A spin-6 Bose gas with collision energies 7, 0, 6, 7, 1, 0, 6: bounds for all particle numbers

N bosons of spin f = 6 share one spatial mode, so each has 13 states. With n_F the number of pairs of total spin F = 0, 2, 4, 6, 8, 10, 12,
H = 7 n₀ + 6 n₄ + 7 n₆ + n₈ + 6 n₁₂.
Bound the ground-state energy E_N for every N, and the energy per pair e = lim 2E_N/N².

Bounds are rounded outwards (lower ones down, upper ones up), and the certificate's constant and x_F terms down. Gaps and percentages come from the printed numbers, and pair fractions are rounded to sum to 1.

The energy per pair is linear in the fractions x_F of pairs with each F, and any condensate bounds it from above. In one Zeeman state the x_F are squared Clebsch–Gordan coefficients, and the energies are about 6 for |6⟩, 3.130 for |5⟩, 2.798 for |4⟩, 4.158 for |3⟩, 4.347 for |2⟩, 3.570 for |1⟩ and 3.972 for |0⟩. The lowest has x = (0, 0, 0, 0, 45/133, 110/437, 66/161). Among all superpositions of two Zeeman states, the following have the two lowest interior minima. The state √p |4⟩ + √(1 − p) |−3⟩ has at most (8559/3059) p² + 4.1585 (1 − p)² + 3.3076 p(1 − p), which is at most 2.440 at p = 0.686. The state √p |6⟩ + √(1 − p) |1⟩ has at most 6 p² + 3.5701 (1 − p)² + (3898/3059) p(1 − p), which is at most 2.534 at p = 0.354. Varying all 13 amplitudes gives e ≤ 2.279, with x ≈ (0.0005, 0.1559, <10⁻⁴, 0.1048, 0.3159, 0.2186, 0.2043).

For k = 1, …, 12, the rank-k multipole's square, N + 2 Σ R_k(F) n_F with the 6j symbol R_k(F) = 13{6 6 F; 6 6 k}, isn't negative. So G_k = Σ R_k(F) x_F ≥ −1/(N − 1), which tends to 0. Minimizing over the x_F under such conditions bounds e from below. Start from e ≥ 0 at x₂ = 1, and each time impose the violated one that gains most. Only the closest runners-up are named, and bounds come from the unrounded minima.
1. G₃ = (−308 x₀ − 184 x₂ + 19 x₄ + 140 x₆ + 58 x₈ − 132 x₁₀ + 121 x₁₂)/308 is −46/77 there. Imposing G₃ ≥ 0 gives e ≥ 0.694, at x₈ = 66/95 and x₁₀ = 29/95. In its place, G₁ (which was −0.93) would give no gain, G₅ (which was −0.11) would give no gain and G₆ (which was −0.14) would give no gain.
2. G₂ = (770 x₀ + 609 x₂ + 280 x₄ − 105 x₆ − 370 x₈ − 275 x₁₀ + 484 x₁₂)/770 is −31/70 there. Imposing G₂ ≥ 0 gives e ≥ 1.338, at x₂ ≈ 0.271, x₈ ≈ 0.607 and x₁₂ ≈ 0.122. In its place, G₆ (which was −0.11) would give 1.271, G₅ (which was −0.021) would give 0.911 and G₁ (which was −0.0048) would give 0.714.
3. G₆ = (14212 x₀ − 1938 x₂ − 3800 x₄ + 5253 x₆ − 4710 x₈ + 5797 x₁₀ + 484 x₁₂)/14212 is −0.234 there. Imposing G₆ ≥ 0 gives e ≥ 2.081, at x₂ ≈ 0.097, x₈ ≈ 0.333, x₁₀ ≈ 0.279 and x₁₂ ≈ 0.291. In its place, G₅ (which was −0.13) would give 1.870.
All 12 now hold. As Σ x_F = 1,
7 x₀ + 6 x₄ + 7 x₆ + x₈ + 6 x₁₂ ≥ 2.0814 + 5.902 G₃ + 2.373 G₂ + 3.176 G₆ + 5.2716 x₀ + 3.5408 x₄ + 1.3855 x₆,
so for every N, 2.0814 N(N − 1) − 11.451 N ≤ 2E_N ≤ 2.279 N(N − 1). This certificate is rounded.

Unrounded, the best condensate has, for k ≤ 8, G₁ ≈ 0, G₂ ≈ 0.0081, G₃ ≈ 0, G₄ ≈ 0.18, G₅ ≈ 0, G₆ ≈ 0.0094, G₇ ≈ 0.13, G₈ ≈ 0.037. With its energy rounded up to 2.279, the excess of 0.1976 over 2.0814 comes from the certificate's terms (multiplier times value in the unrounded state), led by 1.3855·0.105 for x₆ (74%), 3.176·0.00944 for G₆ (15%) and 2.373·0.00811 for G₂ (10%).

Any q of the bosons have at least the q-particle ground energy, so that energy per pair also bounds e. It can be taken for the plain H, or after subtracting the best multiples of the G_k.
q | levels | e ≥, plain | e ≥, with G_k | gap | time
2 | 7 | 0.000 | 2.081 | 16% | 1 ms
3 | 25 | 0.761 | 2.082 | 16% | 0.2 s
4 | 86 | 0.979 | 2.082 | 16% | 0.3 s
6 | 676 | 1.503 | 2.110 | 14% | 2 s
Gaps are shares of 319/91 − 2.279, the gain over the mean pair energy. So 2.110 ≤ e ≤ 2.279, with the lower bound from the row q = 6, whose own certificate isn't printed. With the energy capped at that upper bound, the linear program proves that the optimal condensate has x₀ ≤ 0.022 and a spin per boson, √(42 G₁), of at most 3.63.

At finite N, the bounds on E_N are:
N | ≥ (same certificate) | ≥ (linear program at this N) | ≤ (diagonalization) | ≤ (condensate)
4 | −10.5 | 0.9 | 5.9 | 13.7
5 | −7.9 | 3.2 | 14.1 | 22.8
6 | −3.2 | 6.3 | 22.6 | 34.2
8 | 12.4 | 19.1 | 49.9 | 63.9
9 | 23.4 | 29.3 | 66.4 | 82.1